A donor in a parabolic dot and a tilted magnetic field

The dot has frequency 2 along an axis at sin²θ = 0.64 to z, and 0.25 across it, and B = 1 lies along z. In effective atomic units and without spin, H = ½(p + A)² + 1.29125x² + 0.03125y² + 0.74z² + 1.89xz − 1/r, with A = (−½y, ½x, 0). Enclose E, the lowest level with even parity under inversion, in the 3D continuum.

Bounds, including intermediate ones, are rounded outwards (lower ones down, upper ones up). Gaps and percentages come from the printed numbers.

Expanded, H = H₀ − 1/r with H₀ = ½p² + 1.41625x² + (5/32)y² + 0.74z² + 1.89xz + ½L_z. Its normal modes have Ω⁶ − 5.125Ω⁴ + 1.984Ω² − 1/64 = 0, or Ω = 0.08968, 0.6427 and 2.169. So its spectrum in the sector starts at E₀ ≈ 1.451.

By the diamagnetic inequality, 0.315(p + A)² − 1/r ≥ −0.5/0.63. The rest of H is at least 0.811, so E ≥ 0.017. Giving 0.095p² to the attraction puts its level n = 1 at −0.5/0.19. Then H₀ − 0.095p² has Ω⁶ − 4.24625Ω⁴ + 1.316Ω² − 3.346e-4 = 0, or Ω = 0.01595, 0.5799 and 1.977, so it's at least 1.286. Together, E ≥ −1.346. From above, the trial function e^(−λr) with nℓ, m = 1s, 0 has ⟨H⟩ = 0.5λ² − λ + 2.3125/λ², and λ = 1.8 gives E ≤ 0.534.

To prove E ≥ ε, show that H − ε has no negative eigenvalue. For a share t of the kinetic energy, write H − ε = [t(p² + λ²)/2 − 1/r] + W. The bracket is diagonal in the Sturmians, which are Coulomb functions with the common exponent λ and ⟨1/r⟩ = 1. Its entries are tλn − 1, with n = radial nodes + ℓ + 1, so only the first few are negative. If W ≥ 0, then W ≥ WP(PWP)⁻¹PW for any projector P (Aronszajn), and with P on a few Sturmians that leaves a finite matrix. For one function φ, with w = ⟨s, Wφ⟩ on each Sturmian s, the determinant changes sign, so that one negative eigenvalue is lifted, if ⟨φ, Wφ⟩ + Σw²/(tλn − 1) < 0. Sturmians left out of a table have w = 0.

Take t = 0.2, λ = 3.5 and ε = −0.08. Then H₀ − 0.1p² has Ω⁶ − 4.2Ω⁴ + 1.2848Ω² = 0, or Ω = 0, 0.57635 and 1.9667, so it's at least 1.2715. That is at least ε + tλ²/2 = 1.145, so W ≥ 0. For the single Sturmian φ with nℓ, m = 1s, 0, which L_z annihilates,
  Wφ = [2.8/r − 6.045 + 1.41625x² + (5/32)y² + 0.74z² + 1.89xz]φ.
The table has each operator's element between s and φ at λ = 1. By scaling, w is their sum with the weights −6.045/3.5 ≈ −1.7271, 1.41625/3.5³ ≈ 0.033032, 0.15625/3.5³ ≈ 0.0036443, 0.74/3.5³ ≈ 0.017259 and 1.89/3.5³ ≈ 0.044082, plus 2.8 for s = φ.
s (nℓ, m) | overlap | x² | y² | z² | xz | w | tλn − 1 | w²/(tλn − 1)
1s, 0 | 1 | 1 | 1 | 1 | 0 | 1.127 | −0.3 | −4.234
2s, 0 | −√2/2 | −3√2/2 | −3√2/2 | −3√2/2 | 0 | 1.107 | 0.4 | 3.064
3s, 0 | 0 | √3 | √3 | √3 | 0 | 0.09342 | 1.1 | 0.0079
3d, 2 | 0 | 3/2 | −3/2 | 0 | 0 | 0.04408 | 1.1 | 0.0018
3d, 1 | 0 | 0 | 0 | 0 | −3/2 | −0.06612 | 1.1 | 0.0040
3d, 0 | 0 | −√6/2 | −√6/2 | √6 | 0 | −0.002643 | 1.1 | 6.4e-6
3d, −1 | 0 | 0 | 0 | 0 | 3/2 | 0.06612 | 1.1 | 0.0040
3d, −2 | 0 | 3/2 | −3/2 | 0 | 0 | 0.04408 | 1.1 | 0.0018
4s, 0 | 0 | −1/2 | −1/2 | −1/2 | 0 | −0.02697 | 1.8 | 4.0e-4
4d, 2 | 0 | −√6/4 | √6/4 | 0 | 0 | −0.01800 | 1.8 | 1.8e-4
4d, 1 | 0 | 0 | 0 | 0 | √6/4 | 0.02699 | 1.8 | 4.0e-4
4d, 0 | 0 | 1/2 | 1/2 | −1 | 0 | 0.001079 | 1.8 | 6.5e-7
4d, −1 | 0 | 0 | 0 | 0 | −√6/4 | −0.02699 | 1.8 | 4.0e-4
4d, −2 | 0 | −√6/4 | √6/4 | 0 | 0 | −0.01800 | 1.8 | 1.8e-4
The last column and ⟨φ, Wφ⟩ = 1.127 add up to −0.022 < 0. That lifts the bracket's only negative entry, so E ≥ −0.08.

A mixture φ = Σ c·s does better, at t = 0.19, λ = 3 and ε = 0.08. Then H₀ − 0.095p² has Ω⁶ − 4.24625Ω⁴ + 1.3160Ω² − 3.3463e-4 = 0, or Ω = 0.015953, 0.57994 and 1.9773, so it's at least 1.2865. That covers ε + tλ²/2 = 0.935. With ⟨X⟩ for ⟨s, Xφ⟩ at λ = 3,
  w = ⟨s, Wφ⟩ = 2.43·n·c − 4.58⟨1⟩ + 1.41625⟨x²⟩ + 0.15625⟨y²⟩ + 0.74⟨z²⟩ + 1.89⟨xz⟩, as L_z annihilates φ.
s (nℓ, m) | c | ⟨1⟩ | ⟨x²⟩ | ⟨y²⟩ | ⟨z²⟩ | ⟨xz⟩ | w | tλn − 1 | w²/(tλn − 1)
1s, 0 | 6 | 2.4714 | 0.37936 | 0.37936 | 0.37936 | 0 | 4.138 | −0.43 | −39.82
2s, 0 | −2 | −2.74755 | −0.989923 | −0.989923 | −0.989923 | 0 | 0.5746 | 0.14 | 2.358
3s, 0 | 0 | 0.81650 | 1.1107 | 1.1107 | 1.1107 | 0 | −1.171 | 0.71 | 1.931
3d, 2 | 0 | 0 | 0.7262 | −0.7262 | 0 | 0 | 0.9150 | 0.71 | 1.179
3d, 1 | 0 | 0 | 0 | 0 | 0 | −0.7262 | −1.373 | 0.71 | 2.655
3d, 0 | 0 | 0 | −0.592916 | −0.592916 | 1.18583 | 0 | −0.05485 | 0.71 | 0.0042
3d, −1 | 0 | 0 | 0 | 0 | 0 | 0.7262 | 1.373 | 0.71 | 2.655
3d, −2 | 0 | 0 | 0.7262 | −0.7262 | 0 | 0 | 0.9150 | 0.71 | 1.179
4s, 0 | 0 | 0 | −0.5825 | −0.5825 | −0.5825 | 0 | −1.347 | 1.28 | 1.418
4d, 2 | 0 | 0 | −0.5210 | 0.5210 | 0 | 0 | −0.6565 | 1.28 | 0.3367
4d, 1 | 0 | 0 | 0 | 0 | 0 | 0.5210 | 0.9847 | 1.28 | 0.7575
4d, 0 | 0 | 0 | 0.4254 | 0.4254 | −0.8508 | 0 | 0.03935 | 1.28 | 0.0012
4d, −1 | 0 | 0 | 0 | 0 | 0 | −0.5210 | −0.9847 | 1.28 | 0.7575
4d, −2 | 0 | 0 | −0.5210 | 0.5210 | 0 | 0 | −0.6565 | 1.28 | 0.3367
5s, 0 | 0 | 0 | 0.1171 | 0.1171 | 0.1171 | 0 | 0.2708 | 1.85 | 0.040
5d, 2 | 0 | 0 | 0.1200 | −0.1200 | 0 | 0 | 0.1512 | 1.85 | 0.012
5d, 1 | 0 | 0 | 0 | 0 | 0 | −0.1200 | −0.2268 | 1.85 | 0.028
5d, 0 | 0 | 0 | −0.0979908 | −0.0979908 | 0.195982 | 0 | −0.009064 | 1.85 | 4.4e-5
5d, −1 | 0 | 0 | 0 | 0 | 0 | 0.1200 | 0.2268 | 1.85 | 0.028
5d, −2 | 0 | 0 | 0.1200 | −0.1200 | 0 | 0 | 0.1512 | 1.85 | 0.012
Here Σ cw = 23.68 and the last column sums to −24.13. Their total is negative, so E ≥ 0.08.

Now P takes all Sturmians with n ≤ N. The upper bound is Rayleigh–Ritz's in the same shells, with its own λ, and both are checked in interval arithmetic.
N | functions | λ | t | lower | upper | gap/binding | seconds, given λ
1 | 1 | 3.5 | 0.2 | −0.08 | 0.54 | 0.53 | 0.01
2 | 2 | 3.5 | 0.177 | 0.207 | 0.44 | 0.20 | 0.02
3 | 8 | 3.5 | 0.172 | 0.242 | 0.316 | 0.063 | 0.02
5 | 29 | 4 | 0.133 | 0.2729 | 0.2822 | 0.0079 | 0.03
7 | 72 | 4 | 0.1329 | 0.27729 | 0.27856 | 0.0011 | 0.1
10 | 190 | 4 | 0.1328 | 0.277913 | 0.278040 | 1.1e-4 | 0.4
14 | 504 | 5 | 0.0881 | 0.2779618 | 0.2779674 | 4.8e-6 | 4
With E₀ ≈ 1.45059751, the binding energy obeys 1.1726301 ≤ E₀ − E ≤ 1.1726358, and relative gaps use its lower end. The earlier lower bounds fall short of the best upper one by 22% (diamagnetic inequality), 138% (shared kinetic energy), 31% (one-function projection) and 17% (mixture). For a host like GaN (mass 0.22, permittivity 9.5) the energy unit is 66.3 meV, so this level lies about 77.7 meV below E₀ at 126 T.

Perturbation theory from −1/2 adds 2.3125 at first order, and −19.16 (ℓ = 0) and −12.91 (ℓ = 2) at second order. Its total, −30.3, is below the best lower bound by 2610% of the binding energy.

Keeping only the lowest angular momenta, at N = 10 and the same λ, with t searched afresh:
max ℓ | its weight in ψ at N = 14 (uncertified) | lower | upper
0 | 0.9489 | 0.237 | 0.42
2 | 0.0469 | 0.2735 | 0.295
4 | 0.0037 | 0.27739 | 0.2804
6 | 4.0e-4 | 0.27783 | 0.27837

The best Ritz function's moments (uncertified), with the first trial's in brackets, are ⟨1/r⟩ ≈ 1.50 (1.80), ⟨x²⟩ ≈ 0.288 (0.309), ⟨y²⟩ ≈ 0.453 (0.309), ⟨z²⟩ ≈ 0.385 (0.309), ⟨xz⟩ ≈ −0.128 (0) and ⟨L_z⟩ ≈ −0.0344 (0).

Other levels, bounded the same way:
sector | level | lower | upper | level − E ≥ | ≤
odd ℓ | 1 | 0.9523 | 0.9558 | 0.6743 | 0.6779

Varying a factor on the confining frequencies:
factor | E₀ | binding at least | at most
0.3 | 0.7312 | 0.969 | 0.990
0.7 | 1.125 | 1.0929 | 1.0930
1 | 1.451 | 1.1726 | 1.1727
1.4 | 1.907 | 1.2713 | 1.2714